Which occupied and virtual blocks of T1 and T2 matter: one empty orbital and four lone pairs of difluorocarbene with its F1–C–F3 angle at 160°

Difluorocarbene (CF₂, SMILES F[C]F, with its heavy atoms numbered from the left), with its F1–C–F3 angle set to 160°. It lies in the yz plane. We keep 8 electrons in 7 localized RHF/6-31G orbitals, and freeze the other 16. Filled in the mean field: 1 = px(F1), 2 = px(F3), 3 = p(F3), 4 = sp(C). Empty: 5 = px(C), 6 = outer p(F3), 7 = outer px(F3). Outer orbitals lie beyond the valence shells.

H = Σ h_pq E_pq + ½ Σ (pq|rs)(E_pq E_rs − δ_qr E_ps), where E_pq = a_p†a_q + b_p†b_q, and a and b annihilate up and down electrons. Our bounds are for this finite model, defined by these rounded integrals, with h_pq = h_qp, (pq|rs) = (qp|rs) = (rs|pq) and all others zero. Repulsion integrals under 8 were replaced by their mean field. All energies are in millihartree.
h11 = −3146, h22 = −4256, h33 = −4310, h44 = −3278, h55 = −3183, h66 = −2188, h77 = −2207, h12 = −12, h15 = −94, h17 = −58, h25 = 236, h27 = 657, h34 = 123, h36 = 647, h46 = 83, h57 = −192
(11|11) = 839, (11|22) = 218, (11|33) = 213, (11|44) = 350, (11|55) = 409, (11|66) = 210, (11|77) = 224, (22|22) = 839, (22|33) = 789, (22|44) = 350, (22|55) = 409, (22|66) = 650, (22|77) = 701, (33|33) = 912, (33|44) = 347, (33|55) = 388, (33|66) = 733, (33|77) = 668, (44|44) = 705, (44|55) = 544, (44|66) = 321, (44|77) = 324, (55|55) = 584, (55|66) = 355, (55|77) = 371, (66|66) = 645, (66|77) = 578, (77|77) = 630
(15|15) = 63, (23|23) = 42, (25|25) = 63, (26|26) = 18, (27|27) = 155, (36|36) = 170, (37|37) = 19, (45|45) = 74, (57|57) = 35, (67|67) = 30
(11|12) = −11, (11|15) = −142, (11|17) = 42, (11|25) = 41, (11|27) = −12, (11|57) = −47, (22|12) = −11, (22|15) = 41, (22|17) = 8, (22|25) = −142, (22|27) = −203, (22|36) = −195, (22|46) = −24, (22|57) = 105, (33|12) = −11, (33|15) = 37, (33|25) = −134, (33|27) = −198, (33|36) = −238, (33|46) = −31, (33|57) = 100, (44|12) = 14, (44|15) = 54, (44|25) = 54, (44|27) = −24, (44|34) = −10, (44|36) = −15, (44|46) = 17, (44|57) = −28, (55|12) = 12, (55|15) = 46, (55|25) = 46, (55|27) = −46, (55|36) = −40, (55|57) = −22, (66|15) = 32, (66|25) = −98, (66|27) = −140, (66|36) = −160, (66|46) = −22, (66|57) = 75, (77|12) = −9, (77|15) = 31, (77|25) = −109, (77|27) = −148, (77|36) = −150, (77|46) = −20, (77|57) = 82
(12|15) = 8, (12|25) = 8, (14|45) = 20, (15|17) = −17, (23|26) = −11, (23|35) = −12, (23|37) = −13, (23|67) = 29, (24|45) = 20, (25|27) = 65, (25|36) = 60, (25|46) = 8, (25|57) = −40, (26|37) = 18, (27|36) = 127, (27|46) = 8, (27|57) = −54, (34|36) = −9, (35|67) = −8, (36|46) = 10, (36|57) = −49, (45|47) = −8, (46|57) = −8

We want the energy E of the lowest singlet to within 0.07, using only some blocks of the three-index conditions. A block takes each factor from one class of the mean field's orbitals: occupied (o), {1,2,3,4}; virtual (v), {5,6,7}. The variational 2-RDM (two-electron reduced density matrix) lower bound, or bootstrap, is a semidefinite program. Its unknowns are the one- and two-body moments (expectation values), and it minimizes ⟨H⟩ under conditions that the true state meets. The moments that it finds, the minimizer, need not be those of any state. They can be taken real, and averaged over spin rotations and the changes of orbitals' signs that leave H unchanged. We start with the sum rules ⟨N⟩ = 8, ⟨E_pq N⟩ = 8⟨E_pq⟩ and ⟨S²⟩ = 0, and with ⟨O†O⟩ ≥ 0 for every O that removes two electrons (the P condition), adds two (Q) or moves one (G). At each step we try further conditions, shortlist them, and from that list keep the cheapest that meets the target, or else the cheapest that gains at least two thirds as much as the best. A new block can be a matrix of its own, or share one with other blocks, which adds the entries between them. If it joins the last matrix that we kept, we count only the rise in cost.

For orbital 1, say, α1 = a1†a1, β1 = b1†b1, α1′ = 1 − α1, n1 = E11, m1 = 2 − n1, and S1 is its spin. A configuration lists the number of electrons in each orbital. The upper bound comes from a trial state, here the lowest singlet eigenvector, at −17757.100. Its main configurations, with their weights rounded down, are 2222000 95.3%, 2220200 2.9%, 2112011 0.33%, 2211200 0.24%, 2202020 0.19%, 2112110 0.18%. Numbers are computed in floating point unless they are called proved. Proved bounds are rounded outwards. Unproved energies and gains can be off by 1 in their last digit, as we round them so that they add up. Working uses the printed numbers, an expectation value given without working uses the unrounded moments, and a 0 may be a small number rounded.

Step 1. P, Q and G give −17759.428, which leaves a gap of 2.328. We show a few of the moments, rounded, in units of 10⁻⁵. We mostly pick ones that differ a lot from the trial state's, or that a test below depends on.
moment | meaning | trial state | minimizer
m1n6 | holes in px(F1) times electrons in outer p(F3) | 4 | 584
m2n5 | holes in px(F3) times electrons in px(C) | 1255 | 1961
m2n7 | holes in px(F3) times electrons in outer px(F3) | 1345 | 1602
n5n6 | electrons in px(C) times electrons in outer p(F3) | 265 | 1005
n6n7 | electrons in outer p(F3) times electrons in outer px(F3) | 359 | 681
S3·S7 | spin correlation of p(F3) and outer px(F3) | 48 | 102
E52² | a pair from px(F3) to px(C) | −7992 | −10439
Against the trial state, the minimizer changes the terms of H that move no electrons by +4.04. Among the others, it saves most on moving a pair from px(F3) to px(C) (−1.54), then a pair from px(F3) to outer px(F3) (−1.45), then two electrons from px(F3) and p(F3) to outer p(F3) and outer px(F3) (−1.31).
With K = n5 + n6 + n7 electrons excited, ⟨K(K − 1)⟩/⟨K⟩ would be 1 for double excitations alone. It is 1.03 in the trial state and 1.29 in the minimizer, whose excitations come in larger bunches.

To find the numbered tests, we scan thousands of simple three-index inequalities at the minimizer, and pick a few that it breaks, favouring short ones with a large estimated gain.

Erdahl's T1 condition is ⟨O†O + OO†⟩ ≥ 0 for any sum O of products of three annihilators. The three-body terms cancel.
(1) This tests a diagonal element of T1 on px(F3), px(C) and outer px(F3), with u = a2a5a7, writing (u,v) for ⟨u†v + vu†⟩.
(u,u) = ⟨α2α5α7 + α2′α5′α7′⟩ = ⟨α2′ − α2′α5 − α2′α7 + α5α7⟩ = 866 − 543 − 475 + 88 = −64, which is impossible. The trial state gives 6.8.

T2 is like T1, but for products of a creator followed by two annihilators.
(2) This tests the spins and occupations of p(F3), outer p(F3) and outer px(F3) with the T2 operators u = a7†a3a6, v = b7†b3a6 and w = b6†a3b7.
(u,u) = ⟨α3α6α7′ + α3′α6′α7⟩ = ⟨α6 − α3′α6 + α3′α7 − α6α7⟩ = 514 − 505 + 105 − 149 = −35, which is already impossible
(v,v) = ⟨β3α6β7′ + β3′α6′β7⟩ = ⟨α6 − β3′α6 + β3′β7 − α6β7⟩ = 514 − 260 + 105 − 191 = 168
(w,w) = ⟨α3β6′β7 + α3′β6β7′⟩ = ⟨β7 + α3′β6 − α3′β7 − β6β7⟩ = 482 + 260 − 173 − 149 = 420
(u,v) = ⟨a3†b7†b3a7⟩ = −68
(u,w) = ⟨a7†b7†b6a6⟩ = 59
(v,w) = 0
For O = 7u + 2v − w, (O,O) = 49(−35) + 4(168) + 420 + 28(−68) − 14(59) − 4(0) = −3353, which is impossible. The trial state gives 958.

A condition's cost is its number of Lagrange multipliers: one for an equation or inequality, and r(r + 1)/2 for each spin block with r rows, which makes 3724 for P, Q and G. Its least eigenvalue is that of its matrix at the current minimizer, in the moments' units, with a row for each distinct product of operators. Its gain is the rise in the bound when we add it and solve again.
condition | cost | least eigenvalue | gain
T1 on ooo | 220 | 95218 | 0.000
T1 on oov | 1347 | −114 | 0.669
T1 on ovv | 744 | −64 | 0.237
T1 on vvv | 37 | 95276 | 0.000
T2 on o†oo | 2380 | −63 | 0.033
T2 on o†ov | 5832 | −92 | 0.290
T2 on o†vv | 744 | 95137 | 0.000
T2 on v†oo | 1347 | 95208 | 0.000
T2 on v†ov | 3294 | −102 | 0.618
T2 on v†vv | 423 | −5.5 | 0.001
We keep T1 on oov, and the gap falls to 1.659.

Step 2. The unit is now 10⁻⁴.
moment | meaning | trial state | minimizer
m3n5 | holes in p(F3) times electrons in px(C) | 76 | 140
m3n7 | holes in p(F3) times electrons in outer px(F3) | 37 | 51
n5n6 | electrons in px(C) times electrons in outer p(F3) | 26 | 85
E52n5 | an electron from px(F3) to px(C), times electrons in px(C) | −12 | −31
E72E63 | electrons from px(F3) to outer px(F3) and from p(F3) to outer p(F3) | −1150 | −1192
⟨K(K − 1)⟩/⟨K⟩ is 1.21, against 1.03 in the trial state.

(3) This tests the amplitude for moving a pair from px(F3) to px(C) with the T2 operators u = b5†a2a7, v = b5†a5a7 and w = b2†a5a7.
(u,u) = ⟨α2β5′α7 + α2′β5α7′⟩ = ⟨α7 + α2′β5 − α2′α7 − β5α7⟩ = 47 + 39 − 45 − 18 = 23
(v,v) = ⟨α5β5′α7 + α5′β5α7′⟩ = ⟨β5 − α5β5 + α5α7 − β5α7⟩ = 395 − 374 + 9 − 18 = 12
(w,w) = ⟨β2′α5α7 + β2α5′α7′⟩ = ⟨1 − β2′ − α5 − α7 + β2′α5 + β2′α7 + α5α7⟩ = 10000 − 85 − 395 − 47 + 39 + 28 + 9 = 9549
(u,v) = ⟨−a5†a2β5 + a5†a2α7⟩ = −(−16) + 1 = 17
(u,w) = ⟨−a5†b5†b2a2⟩ = 487
(v,w) = ⟨b5†b2 − b5†b2α5 − b5†b2α7⟩ = 127 − (−16) − 3 = 140
For O = 20u − 12v − w, (O,O) = 400(23) + 144(12) + 9549 − 480(17) − 40(487) + 24(140) = −3803, which is impossible. The trial state gives 1879.

(4) This tests the amplitude for moving an electron from p(F3) to sp(C) with the T1 operators u = a3a6a7, v = a1a3a6 and w = a4a6a7.
(u,u) = ⟨α3α6α7 + α3′α6′α7′⟩ = ⟨α3′ − α3′α6 − α3′α7 + α6α7⟩ = 13
(v,v) = ⟨α1α3α6 + α1′α3′α6′⟩ = ⟨α6 + α1′α3′ − α1′α6 − α3′α6⟩ = 1
(w,w) = ⟨α4α6α7 + α4′α6′α7′⟩ = ⟨α4′ − α4′α6 − α4′α7 + α6α7⟩ = 322
(u,v) = ⟨−a7†a1α3′ + a7†a1α6⟩ = 1
(u,w) = ⟨−a4†a3 + a4†a3α6 + a4†a3α7⟩ = 67
(v,w) = ⟨−a4†a7†a3a1⟩ = 0
For O = 5u − 2v − w, (O,O) = 25(13) + 4(1) + 322 − 20(1) − 10(67) + 4(0) = −39, which is impossible. The trial state gives 28.8.

From here on we list a block on its own only if its least eigenvalue is negative, and among the six lowest for single blocks. We try only a few shared matrices: up to five that add a block to the last matrix that we kept and, from step 3, up to two that pair new blocks of the other type, T1 or T2. Where there are more to choose from, we compare their least eigenvalues, and favour low ones. We solve with 12 conditions, and list 7.
condition | cost | least eigenvalue | gain
T1 on ovv | 744 | −3.5 | 0.082
T2 on o†oo | 2380 | −1.6 | 0.005
T2 on o†ov | 5832 | −4.4 | 0.094
T2 on v†ov | 3294 | −3.4 | 0.119
T1 on oov and ooo in one matrix | 1252 | −0.21 | 0.012
T1 on oov and ovv in one matrix | 2688 | −8.6 | 0.569
T1 on oov and vvv in one matrix | 439 | −4.0 | 0.267
We keep T1 on oov and ovv in one matrix, and the gap falls to 1.090.

Step 3.
moment | meaning | trial state | minimizer
m1m3 | holes in px(F1) times holes in p(F3) | 0 | 36
m1n6 | holes in px(F1) times electrons in outer p(F3) | 0 | 37
E41² | a pair from px(F1) to sp(C) | 138 | 140
E52² | a pair from px(F3) to px(C) | −799 | −900
E72E63 | electrons from px(F3) to outer px(F3) and from p(F3) to outer p(F3) | −1150 | −1192

(5) This tests the amplitude for moving a pair from px(F1) to sp(C) with the T2 operators u = b1†a3a4 and v = b4†a1a3.
(u,u) = ⟨β1′α3α4 + β1α3′α4′⟩ = ⟨β1′ − β1′α3′ − β1′α4′ + α3′α4′⟩ = 18 − 9 − 0 + 2 = 11
(v,v) = ⟨α1α3β4′ + α1′α3′β4⟩ = ⟨β4′ + α1′α3′ − α1′β4′ − α3′β4′⟩ = 317 + 9 − 0 − 15 = 311
(u,v) = ⟨a4†b4†b1a1⟩ = 70
For O = 4u − v, (O,O) = 16(11) + 311 − 8(70) = −73, which is impossible. The trial state gives 37.

We solve with 12 conditions, and list 7.
condition | cost | least eigenvalue | gain
T2 on o†oo | 2380 | −5.0 | 0.019
T2 on o†ov | 5832 | −4.9 | 0.022
T2 on v†ov | 3294 | −0.99 | 0.014
T1 on oov, ovv and ooo in one matrix | 2020 | −5.0 | 0.226
T1 on oov, ovv and vvv in one matrix | 739 | −3.8 | 0.241
T2 on o†oo and o†vv in one matrix | 5716 | −7.6 | 0.024
T2 on o†ov and v†oo in one matrix | 12651 | −7.1 | 0.143
The last addition has raised the gain of T2 on o†oo from 0.005 to 0.019. We keep T1 on oov, ovv and vvv in one matrix, and the gap falls to 0.849.

Step 4. The unit is now 10⁻⁵.
moment | meaning | trial state | minimizer
m1m3 | holes in px(F1) times holes in p(F3) | 3 | 257
m1n6 | holes in px(F1) times electrons in outer p(F3) | 4 | 263
m1n7 | holes in px(F1) times electrons in outer px(F3) | 21 | 244
E41² | a pair from px(F1) to sp(C) | 1378 | 1398
E72E63 | electrons from px(F3) to outer px(F3) and from p(F3) to outer p(F3) | −11495 | −11740
Against the trial state, the minimizer changes the terms of H that move no electrons by +1.81. Among the others, it saves most on moving two electrons from px(F3) and p(F3) to outer p(F3) and outer px(F3) (−0.69), then a pair from px(F3) to outer px(F3) (−0.47), then a pair from px(F3) to px(C) (−0.38).

(6) This tests the amplitude for moving a pair from px(F1) to sp(C) with the T2 operators u = b4†a1b7, v = b1†a4b7 and w = b3†a1b5.
(u,u) = ⟨α1β4′β7 + α1′β4β7′⟩ = ⟨α1′ − α1′β4′ − α1′β7 + β4′β7⟩ = 179 − 2 − 65 + 24 = 136
(v,v) = ⟨β1′α4β7 + β1α4′β7′⟩ = ⟨α4′ − β1′α4′ + β1′β7 − α4′β7⟩ = 3190 − 2 + 57 − 25 = 3220
(w,w) = ⟨α1β3′β5 + α1′β3β5′⟩ = ⟨α1′ − α1′β3′ − α1′β5 + β3′β5⟩ = 179 − 64 − 167 + 281 = 229
(u,v) = ⟨−a4†b4†b1a1⟩ = −699
(u,w) = ⟨−b3†b7†b5b4⟩ = −30
(v,w) = 0
For O = 9u + 2v + w, (O,O) = 81(136) + 4(3220) + 229 + 36(−699) + 18(−30) + 4(0) = −1579, which is impossible. The trial state gives 2295.

We solve with 10 conditions, and list 6.
condition | cost | least eigenvalue | gain
T2 on o†oo | 2380 | −21 | 0.006
T2 on o†ov | 5832 | −31 | 0.011
T2 on v†ov | 3294 | −2.6 | 0.001
T1 on oov, ovv, vvv and ooo in one matrix | 2184 | −25 | 0.162
T2 on o†oo and v†ov in one matrix | 11146 | −50 | 0.054
T2 on o†ov and v†oo in one matrix | 12651 | −40 | 0.084
We keep T1 on oov, ovv, vvv and ooo in one matrix, and the gap falls to 0.687.

Step 5. The unit is now 10⁻⁴.
moment | meaning | trial state | minimizer
n5 | electrons in px(C) | 748 | 771
m3n5 | holes in p(F3) times electrons in px(C) | 76 | 102
n5n6 | electrons in px(C) times electrons in outer p(F3) | 26 | 47
E52² | a pair from px(F3) to px(C) | −799 | −845
E72E63 | electrons from px(F3) to outer px(F3) and from p(F3) to outer p(F3) | −1150 | −1172

We solve with 8 conditions, and list 5.
condition | cost | least eigenvalue | gain
T2 on o†oo | 2380 | −0.40 | 0.001
T2 on o†ov | 5832 | −0.56 | 0.001
T2 on v†ov | 3294 | −0.24 | 0.002
T2 on o†ov and v†oo in one matrix | 12651 | −1.5 | 0.031
T2 on o†oo and o†ov in one matrix | 15508 | −1.5 | 0.012
We keep T2 on o†ov and v†oo in one matrix, and the gap falls to 0.656.

Step 6.
moment | meaning | trial state | minimizer
m4 | holes in sp(C) | 622 | 635
n5 | electrons in px(C) | 748 | 768
m3n5 | holes in p(F3) times electrons in px(C) | 76 | 91
E72² | a pair from px(F3) to outer px(F3) | −828 | −845
E72E63 | electrons from px(F3) to outer px(F3) and from p(F3) to outer p(F3) | −1150 | −1169

We solve with 8 conditions, and list 5.
condition | cost | least eigenvalue | gain
T2 on v†ov | 3294 | −0.01 | 0.000
T2 on o†ov, v†oo and o†oo in one matrix | 13180 | −1.1 | 0.023
T2 on o†ov, v†oo and o†vv in one matrix | 6720 | −0.76 | 0.039
T2 on o†ov, v†oo and v†ov in one matrix | 16038 | −0.97 | 0.054
T2 on o†ov, v†oo and v†vv in one matrix | 4905 | −1.1 | 0.073
We keep T2 on o†ov, v†oo and v†vv in one matrix, and the gap falls to 0.583.

Step 7.
moment | meaning | trial state | minimizer
m4 | holes in sp(C) | 622 | 638
n5 | electrons in px(C) | 748 | 770
m4n5 | holes in sp(C) times electrons in px(C) | 1239 | 1271
E54² | a pair from sp(C) to px(C) | −3372 | −3409
E72E63 | electrons from px(F3) to outer px(F3) and from p(F3) to outer p(F3) | −1150 | −1165
Against the trial state, the minimizer changes the terms of H that move no electrons by +1.54. Among the others, it saves most on moving two electrons from px(F3) and p(F3) to outer p(F3) and outer px(F3) (−0.40), then a pair from sp(C) to px(C) (−0.27), then a pair from px(F3) to px(C) (−0.25).

We solve with 6 conditions, and list 3.
condition | cost | least eigenvalue | gain
T2 on o†ov, v†oo, v†vv and o†oo in one matrix | 15124 | −1.5 | 0.100
T2 on o†ov, v†oo, v†vv and o†vv in one matrix | 7800 | −0.88 | 0.043
T2 on o†ov, v†oo, v†vv and v†ov in one matrix | 18306 | −1.1 | 0.163
We keep T2 on o†ov, v†oo, v†vv and v†ov in one matrix, and the gap falls to 0.420.

We stop here, at our limit of seven steps.

T2′ extends T2 by letting each of its two squares add its own single annihilators, on any of the same orbitals, to O.
These seven additions cost 42820, and fall short of the target. Leaving out each matrix in turn would lose 0.052 and 0.267. For comparison, P, Q and G would leave 0.687 with all of T1 at a cost of 6958, or 0.066 with all of T2′ at a cost of 74781.

For the conditions that we kept, the Lagrange multipliers write H as a constant plus terms with nonnegative expectation values (a sum-of-squares certificate, too long to print). Rounding them and the trial state, checking in exact arithmetic and rounding the result outwards proves −17757.520 ≤ E ≤ −17757.099.
Evaluating the certificate in the trial state shows where the remaining gap is, rounded so as to add up: 0.008 in P, 0.025 in Q, 0.191 in G, 0.057 in T1 on oov, ovv, vvv and ooo in one matrix and 0.139 in T2 on o†ov, v†oo, v†vv and v†ov in one matrix.